Three strictly correlated electrons in a nanocrystal of 13 cubes

In continuous space, the density ρ is constant on unit cubes, listed with their lowest corners: A (0,1,0) 0.3, B (0,2,1) 0.7, C (0,1,2) 0.3, D (0,2,2) 0.4, E (0,0,3) 0.1, F (0,1,3) 0.2, G (2,1,3) 0.1, H (0,2,3) 0.2, J (1,2,3) 0.2, K (0,3,3) 0.2, L (0,1,4) 0.1, M (1,1,4) 0.1, P (0,2,4) 0.1. Pairs at distance d repel with w = 1/d. V is the least mean repulsion of any plan, a joint distribution of the 3 positions with density ρ.

Bounds on V are rounded outwards (lower ones down, upper ones up). Gaps come from the printed numbers.

With ∫rρ = (2, 6.4, 7.8) and ∫r²ρ = 42.00, the mean d² of a pair is at most (42.00 − 105.8/3) ≈ 6.73, which would need a fixed centre of mass. As w is falling and convex in d², V ≥ 1.156.

A plan on cell centres becomes a continuous one, with the same distances, when all particles slide together across their cells. This one gives V ≤ 1.463:
probability | cells | d² | repulsion, rounded
0.1 | ADF | 5, 9, 2 | 0.447 + 0.333 + 0.707 = 1.487
0.1 | ADL | 5, 16, 5 | 0.447 + 0.250 + 0.447 = 1.144
0.1 | ADP | 5, 17, 4 | 0.447 + 0.243 + 0.500 = 1.190
0.2 | BCJ | 2, 5, 3 | 0.707 + 0.447 + 0.577 = 1.731
0.1 | BCK | 2, 5, 5 | 0.707 + 0.447 + 0.447 = 1.601
0.1 | BDM | 1, 11, 6 | 1.000 + 0.302 + 0.408 = 1.710
0.1 | BEH | 8, 4, 4 | 0.354 + 0.500 + 0.500 = 1.354
0.1 | BFK | 5, 5, 4 | 0.447 + 0.447 + 0.500 = 1.394
0.1 | BGH | 9, 4, 5 | 0.333 + 0.500 + 0.447 = 1.280

For a lower bound, take any plan and round each coordinate up or down at random, independently and without bias, to a mesh of spacing h. That adds a variance of h²/6 on average, so if w″ ≤ κ the repulsion rises by at most κh²/6 for each pair and axis, or 3κh²/2 in all. Lowering 1/d to (3c² − d²)/(2c³) for d < c makes κ = 2/c³. Whatever the plan, each cell's weight goes equally to its corners, giving node occupations m. So for any potential u on the nodes, the rounded plan costs at least the mesh bound, Σmu + min(repulsion − Σu), minimized over all their configurations. For h = 1 and c = 2.6, with an optimal u rounded:
y = 1, z = 0, x = 0, 1: m = 0.0375, 0.0375; u = 0.009, 0.008
y = 2, z = 0, x = 0, 1: m = 0.0375, 0.0375; u = 0.045, 0.051
y = 1, z = 1, x = 0, 1: m = 0.0375, 0.0375; u = 0.168, 0.17
y = 2, z = 1, x = 0, 1: m = 0.125, 0.125; u = 0.25, 0.262
y = 3, z = 1, x = 0, 1: m = 0.0875, 0.0875; u = 0.213, 0.216
y = 1, z = 2, x = 0, 1: m = 0.0375, 0.0375; u = 0.296, 0.317
y = 2, z = 2, x = 0, 1: m = 0.175, 0.175; u = 0.402, 0.42
y = 3, z = 2, x = 0, 1: m = 0.1375, 0.1375; u = 0.358, 0.375
y = 0, z = 3, x = 0, 1: m = 0.0125, 0.0125; u = 0.126, 0.131
y = 1, z = 3, x = 0, 1, 2, 3: m = 0.075, 0.075, 0.0125, 0.0125; u = 0.311, 0.325, 0.198, 0.041
y = 2, z = 3, x = 0, 1, 2, 3: m = 0.1375, 0.1625, 0.0375, 0.0125; u = 0.426, 0.443, 0.287, 0.093
y = 3, z = 3, x = 0, 1, 2: m = 0.1, 0.125, 0.025; u = 0.369, 0.387, 0.238
y = 4, z = 3, x = 0, 1: m = 0.025, 0.025; u = 0.191, 0.203
y = 0, z = 4, x = 0, 1: m = 0.0125, 0.0125; u = 0.069, 0.074
y = 1, z = 4, x = 0, 1, 2, 3: m = 0.05, 0.0625, 0.025, 0.0125; u = 0.213, 0.219, 0.132, 0.002
y = 2, z = 4, x = 0, 1, 2, 3: m = 0.075, 0.1125, 0.05, 0.0125; u = 0.306, 0.322, 0.197, 0.037
y = 3, z = 4, x = 0, 1, 2: m = 0.0625, 0.0875, 0.025; u = 0.256, 0.268, 0.162
y = 4, z = 4, x = 0, 1: m = 0.025, 0.025; u = 0.125, 0.134
y = 1, z = 5, x = 0, 1, 2: m = 0.0125, 0.025, 0.0125; u = 0.042, 0.044, 0
y = 2, z = 5, x = 0, 1, 2: m = 0.025, 0.0375, 0.0125; u = 0.091, 0.098, 0.042
y = 3, z = 5, x = 0, 1: m = 0.0125, 0.0125; u = 0.061, 0.066
Rounded down, Σmu is 0.8421 and the minimum is 0.2770, with particles at (0, 2, 2), (0, 2, 3) and (3, 2, 3).

Finer meshes, with upper bounds from sliding plans across cells of side h (the best of which stands for V in gap/V), give
h | nodes | c | mesh bound | 3κh²/2, rounded up | V ≥ | V ≤ | gap/V | time
1 | 54 | 2.6 | 1.119 | 0.171 | 0.948 | 1.463 | 38% | 0.04 s
1/2 | 239 | 2.2 | 1.229 | 0.071 | 1.158 | 1.338 | 13% | 1 s

Averages over the finest plan (uncertified):
one electron in | the others' centre | nearest neighbour
A, around (0.5, 1.5, 0.5) | (0.6, 2.2, 3.1) | 2.2
B, around (0.5, 2.5, 1.5) | (0.8, 2.0, 3.4) | 1.8
C, around (0.5, 1.5, 2.5) | (0.7, 2.7, 2.6) | 1.8
D, around (0.5, 2.5, 2.5) | (0.7, 1.8, 2.4) | 1.8
E, around (0.5, 0.5, 3.5) | (0.6, 2.6, 2.5) | 2.4
F, around (0.5, 1.5, 3.5) | (0.7, 2.5, 2.1) | 1.9
G, around (2.5, 1.5, 3.5) | (0.4, 2.3, 2.4) | 2.4
H, around (0.5, 2.5, 3.5) | (0.8, 1.8, 2.0) | 1.8
J, around (1.5, 2.5, 3.5) | (0.4, 2.0, 1.9) | 1.9
K, around (0.5, 3.5, 3.5) | (0.6, 1.8, 2.4) | 2.1
L, around (0.5, 1.5, 4.5) | (0.5, 2.2, 1.8) | 2.2
M, around (1.5, 1.5, 4.5) | (0.5, 2.3, 1.9) | 2.4
P, around (0.5, 2.5, 4.5) | (0.5, 2.1, 1.8) | 2.4